The vertical singlet–triplet gap of coumarin, by partitioning

Coumarin, C₉H₆O₂, has the SMILES O=c1ccc2ccccc2o1, whose order numbers its heavy atoms. It is held planar, with these (y, z) in Å: O1 (0.94, 3.69), C2 (0.42, 2.60), C3 (−1.01, 2.34), C4 (−1.50, 1.08), C5 (−0.61, −0.06), C6 (−1.04, −1.40), C7 (−0.12, −2.44), C8 (1.25, −2.15), C9 (1.71, −0.83), C10 (0.77, 0.20), O11 (1.25, 1.48). Hydrogens lie on the outer bisectors, with C–H = 1.09 Å. Ĥ is the Coulomb Hamiltonian of 8 of its 12 valence π electrons (68 electrons in all are frozen) in 8 orbitals: π₃² π₄² π₅² π₆² of Hartree–Fock (RHF) in 6-31G, and the lowest 4 of the 5 virtual π combinations closest to the STO-3G space. Its rounded integrals define a finite-basis problem, not the continuum one. Energies are in mEh, with totals counted from E(RHF) = −493.835 Eh. The Fock levels are π₃ −501 (30% on O11), π₄ −438 (24% on C4), π₅ −351 (32% on C9), π₆ −328 (19% each on C3 and C5), π₇ 121 (25% on C4), π₈ 201 (29% on C10), π₉ 228 (19% on C9) and π₁₀ 340. Percentages are uncertified weights of orbitals on atoms and, below, of vectors in excitations i → a of the RHF determinant (only the largest are listed). The active orbitals are then relaxed to minimize the mean energy of the two states below (CASSCF), and keep their names.

Bound G = E(triplet) − E(singlet) between the lowest states of each spin in these orbitals (labels in Cs), from growing sets of perturbatively selected configurations. Bounds are rounded outwards. Widths are taken from the printed bounds; other table entries, intermediate steps and diagnostics use unrounded values.

As an exception, the bounds on G come from the printed bounds on the two energies. The Ritz bound U is rounded up.

Each set starts from the heaviest configuration in its spin's lowest state, as found by an untimed diagonalization. The kept configurations give a Ritz bound U, with residual r. Replacing Ĥ's block among the others by anything smaller gives a lower bound, as a small Schur complement. Two choices are a flat floor q, and a scaled diagonal U + κ(D − U), with D each configuration's mean energy. The best q and κ are found from that whole block, and proved by Cholesky factorizations. For small r, the scaled bound is usually about U − e₂/κ, where e₂ = Σr²/(D − U) is the second-order correction.

The singlet (1764 ¹A′ states) starts from RHF's occupations. Its largest second-order terms are 4.16 (π₅ π₆ → π₈ π₉), 3.99 (π₅ π₆ → π₇ π₈) and 3.75 (π₅² → π₈²). With a residual norm of 227.65 and q = 146, the flat bound is 73.72 − √(72.28² + 227.65²) ≈ −165.2.
kept | ms | U | ‖r‖ | q | flat bound | e₂ | κ | scaled bound | state that limits κ
1 | 1900 | 1.5 | 228 | 146 | −165.2 | 67.8 | 0.31 | −135.4 | 11% π₆² → π₇²
6 | 1900 | −9.2 | 212 | 149 | −156.8 | 54.5 | 0.34 | −122.9 | 13% π₅ π₆ → π₇²
29 | 2200 | −40.8 | 163 | 155 | −141.8 | 27.8 | 0.40 | −104.1 | 16% π₅ → π₇
107 | 1900 | −67.5 | 91.3 | 211 | −104.0 | 6.07 | 0.53 | −80.4 | 18% π₅ → π₇
313 | 2100 | −72.3 | 61.4 | 302 | −85.1 | 2.41 | 0.56 | −77.2 | 4.0% π₅ π₆² → π₇² π₁₀
794 | 3200 | −74.71 | 28.3 | 335 | −77.09 | 0.454 | 0.67 | −75.44 | 6.2% π₄ π₅² → π₉ π₁₀²
With 313 kept, the scaled bound is 2.0 under the uncertified −75.222, and the flat one 9.9. Plain U − e₂ is no bound: with 1 kept it gives −66.3, above that −75.222.

The triplet (2352 ³A′ states) starts from π₆ → π₇. Left outside is a state that is 48% π₅ → π₇, too low for a useful κ. With a residual norm of 208.21 and q = 104, the flat bound is 131.92 − √(27.92² + 208.21²) ≈ −78.2.
kept | ms | U | ‖r‖ | q | flat bound | e₂ | κ | scaled bound | state that limits κ
1 | 2600 | 159.9 | 208 | 104 | −78.2 | – | – | – | 48% π₅ → π₇
7 | 2200 | 137.7 | 205 | 138 | −72.5 | – | – | – | 51% π₅ → π₈
35 | 5300 | 101.2 | 177 | 190 | −46.0 | 36.4 | 0.32 | 10.6 | 47% π₅ → π₈
138 | 3500 | 77.9 | 135 | 355 | 7.3 | 18.6 | 0.44 | 31.6 | 11% π₃ π₅ → π₇ π₉
404 | 4000 | 62.6 | 88.0 | 470 | 39.2 | 6.26 | 0.56 | 49.7 | 3.2% π₃ π₅ π₆² → π₇² π₈ π₉
1060 | 6300 | 56.1 | 41.2 | 546 | 51.9 | 1.06 | 0.67 | 54.3 | 2.9% π₃ π₅ π₆² → π₇² π₈ π₁₀
With 404 kept, the scaled bound is 5.1 under the uncertified 54.777, and the flat one 16. Plain U − e₂ is no bound: with 35 kept it gives 64.8, above that 54.777. Ignoring the signs outside the kept 404, as Gershgorin's discs do, would cut κ from 0.56 to −1.30.

Row by row, with the better lower bound, G lies in [−79.7, 295.3], [−63.3, 260.6], [51.4, 205.3], [99.1, 158.3], [122.0, 139.8] and [129.01, 131.54]. The last is [3.510, 3.580] eV, with a width of 1.9% of the uncertified |G| = 130.0 mEh. In this space the singlet is lower, as row 3 is the first to show.